A moment bootstrap for the t–J model on the stub chain at n = 1/3

Spin-½ electrons move on an infinite one-dimensional lattice with sites A, B and C in each cell, and the operators c are projected so that no site is doubly occupied. Each cell's bonds, with the far end's cell offset in brackets, are of two types:
  α (backbone): A–B, B–A(1), with t = 1, J = 1.5
  β (stubs): A–C, with t = 0.7, J = 0.73
Coordination numbers are 3 for A, 2 for B, and 1 for C.

  H = Σ_bonds [−t T_ij + J(S_i·S_j − (1/4) n_i n_j)],

with T_ij = Σ_σ (c†_iσ c_jσ + h.c.), n_i = n_i↑ + n_i↓ and S_i the spin at i. There are n = 1/3 electrons per site, or 1 per cell, and e is the ground-state energy per site. Which families of operators raise the lower bound on e most?

Bounds on e are rounded outwards (lower ones down, upper ones up). Gaps and percentages come from the rounded bounds.

For any operators O_a, the matrix ⟨O_a† O_b⟩ is positive semidefinite. The expectation values (moments) of a ground state averaged over the symmetries of H obey this. So the least energy of all symmetric moments that do, and that have the given density, is a lower bound, which a sum of squares certifies. Sites are named by position, so B1 is site B of cell 1. The equations of motion
  [c↑(A1), H] = −[c↑(B0) + c↑(B1)] − 0.7 c↑(C1) − 0.375 [n(B0) + n(B1)] c↑(A1) + 0.75([S(B0) + S(B1)]·σ c(A1))↑ + 0.5 n(A1) [c↑(B0) + c↑(B1)] − (S(A1)·σ [c(B0) + c(B1)])↑ − 0.1825 n(C1) c↑(A1) + 0.365(S(C1)·σ c(A1))↑ + 0.35 n(A1) c↑(C1) − 0.7(S(A1)·σ c(C1))↑,
  [c↑(B0), H] = −[c↑(A0) + c↑(A1)] − 0.375 [n(A0) + n(A1)] c↑(B0) + 0.75([S(A0) + S(A1)]·σ c(B0))↑ + 0.5 n(B0) [c↑(A0) + c↑(A1)] − (S(B0)·σ [c(A0) + c(A1)])↑,
  [c↑(C0), H] = −0.7 c↑(A0) − 0.1825 n(A0) c↑(C0) + 0.365(S(A0)·σ c(C0))↑ + 0.35 n(C0) c↑(A0) − 0.7(S(C0)·σ c(A0))↑
suggest which O to try, with σ the Pauli matrices.

Positive density matrices on single bonds, kept throughout, give e ≥ −0.70633. At that optimum the amplitudes g = ⟨c†_i↑ c_j↑⟩ around site A have Σg² = 2 × 0.236² + 0.083² ≈ 0.118, within Pauli's limit ⟨n↑⟩(1 − ⟨n↑⟩) = 0.24999 × 0.75001 ≈ 0.187. Operators are taken from windows: those of radius 0 to 5, counted in bonds, around the sites A0 B0 hold 2, 5, 8, 11, 14 and 17 sites. Taking as O every c_i and c†_i in the largest window gives −0.68205. That optimum has Σg² = 2 × 0.198² + 0.087² ≈ 0.086. The site is empty, spin up or spin down with probabilities 0.506, 0.247 and 0.247, and Cauchy–Schwarz limits Σg² to 0.506 × 0.247 ≈ 0.125. With windows of radius 0, 1, 2, 3 and 5 this bound is −0.70633, −0.69138, −0.68644, −0.68326 and −0.68205.

Upper bounds come from trial states. Uncorrelated sites, filled at random, have energy about −0.03454. A Fermi sea with one fixed spin direction on each site (a net spin of 0.17 per site) gives e ≤ −0.50009. Matrix-product states of bond dimension 16, 40 and 100 give e ≤ −0.59494, −0.59597 and −0.59614. A gap is the distance from a lower bound to −0.59614, relative to the energy −0.03454 + 0.59614 = 0.56160 gained over the uncorrelated sites.

Each round now tries every remaining family and keeps the best. One-site operators fill the window of radius 5, and the others that of radius 4, which has 13 bonds. Here a pair i, j is a bond; a triple i, j, k is any three connected sites; l is two bonds from i; ñ_i = n_i − 2/3. Adjoints and all spin components are included. The 5-site ρ is the density matrix of the sites A0 B0 A1 B1 C1. A ground state also has ⟨[H, O]⟩ = 0, which is tried for number-conserving O of low degree whose equation needs no new moments. Trials above a size limit were skipped. Each entry is the rise of the rounded lower bound, in percent of the distance 0.08591 from −0.68205 to the upper bound, and 0 stands for anything under 0.05.
family | new moments at first | round 1 | round 2 | round 3 | round 4
{n_i, S_i, c†_i c_j} | 224 | 44.4 | 6.5 | 1.0 | 0.1
c_i c_j | 46 | 2.5 | 0.5 | 0 | 0
ñ_i c_j | 156 | 15.6 | 12.4 | 2.7 | not tried
S_i c_j | 230 | 61.9 | 17.2 | kept | kept
S_i S_j | 66 | 0 | 0 | 0 | 0
c†_i c_j c_k | 1441 | 30.1 | not tried | not tried | not tried
ñ_i ñ_j c_k | 450 | 8.9 | 10.8 | 2.4 | not tried
c_i c_j c_k | 204 | 0 | 0 | 0 | 0
c_i c_l | 76 | 0 | 0 | 0 | 0
S_i c_l | 337 | 5.9 | 14.9 | 3.9 | kept
S_i S_l | 103 | 0 | 0 | 0 | 0
5-site ρ | 543 | 65.1 | kept | kept | kept
⟨[H, O]⟩ = 0 | 0 | no equations | 1.0 | 0.5 | 0.1
Once 5-site ρ is in, the gain from S_i c_l grows from 5.9% to 14.9%. Most of what S_i c_j offered in round 1 is also supplied by 5-site ρ. Most of what {n_i, S_i, c†_i c_j} offered in round 1 is also supplied by 5-site ρ.

In the ladder each row adds to those above it. The last columns are some uncertified means at one optimum. Sums and limits use their unrounded values.
added | moments | largest matrix | seconds for this solve alone | lower bound | gap | T_ij on α | S_i·S_j on α | n_i n_j on α | T_ij on β | S_i·S_j on β | Σg² | its Cauchy–Schwarz limit
bonds only | 9 | 2 | <0.1 | −0.70633 | 20% | 0.944 | 0.000 | 0.000 | 0.330 | 0.000 | 0.118 | 0.125
c_i | 38 | 17 | <0.1 | −0.68205 | 15% | 0.793 | −0.054 | 0.072 | 0.350 | −0.00006 | 0.086 | 0.125
5-site ρ | 581 | 30 | 0.7 | −0.62609 | 5.3% | 0.608 | −0.101 | 0.135 | 0.365 | −0.002 | 0.055 | 0.125
S_i c_j | 771 | 43 | 1 | −0.61128 | 2.7% | 0.605 | −0.087 | 0.133 | 0.370 | −0.004 | 0.054 | 0.125
S_i c_l | 1346 | 75 | 3 | −0.60793 | 2.1% | 0.600 | −0.086 | 0.141 | 0.363 | −0.004 | 0.053 | 0.125
⟨[H, O]⟩ = 0 | 1346 | 75 | 3 | −0.60781 | 2.1% | 0.601 | −0.087 | 0.141 | 0.357 | −0.005 | 0.053 | 0.125

From the bound −0.60781 after round 4, leaving out 5-site ρ costs 0.01357; c_i costs 0.01094; S_i c_j costs 0.00515; S_i c_l costs 0.00307; ⟨[H, O]⟩ = 0 costs 0.00012.

The gap 0.01167 of the best bound splits among the terms of H by the difference of their uncertified means:
term | coefficient per site | mean in the bound | in the best trial state | part of the gap
T_ij on α bonds | −2/3 | 0.60125 | 0.57940 | 0.01457
S_i·S_j on α bonds | 1 | −0.08681 | −0.08523 | 0.00158
n_i n_j on α bonds | −0.25 | 0.14144 | 0.14995 | −0.00213
T_ij on β bonds | −7/30 | 0.35691 | 0.36566 | −0.00204
S_i·S_j on β bonds | 73/300 | −0.00469 | −0.00558 | −0.00022
n_i n_j on β bonds | −73/1200 | 0.00640 | 0.00795 | −0.00009

Result: −0.60781 ≤ e ≤ −0.59614, a gap of 2.1%. The best mean-field energy found, −0.50009, is too high by 0.09605 to 0.10772.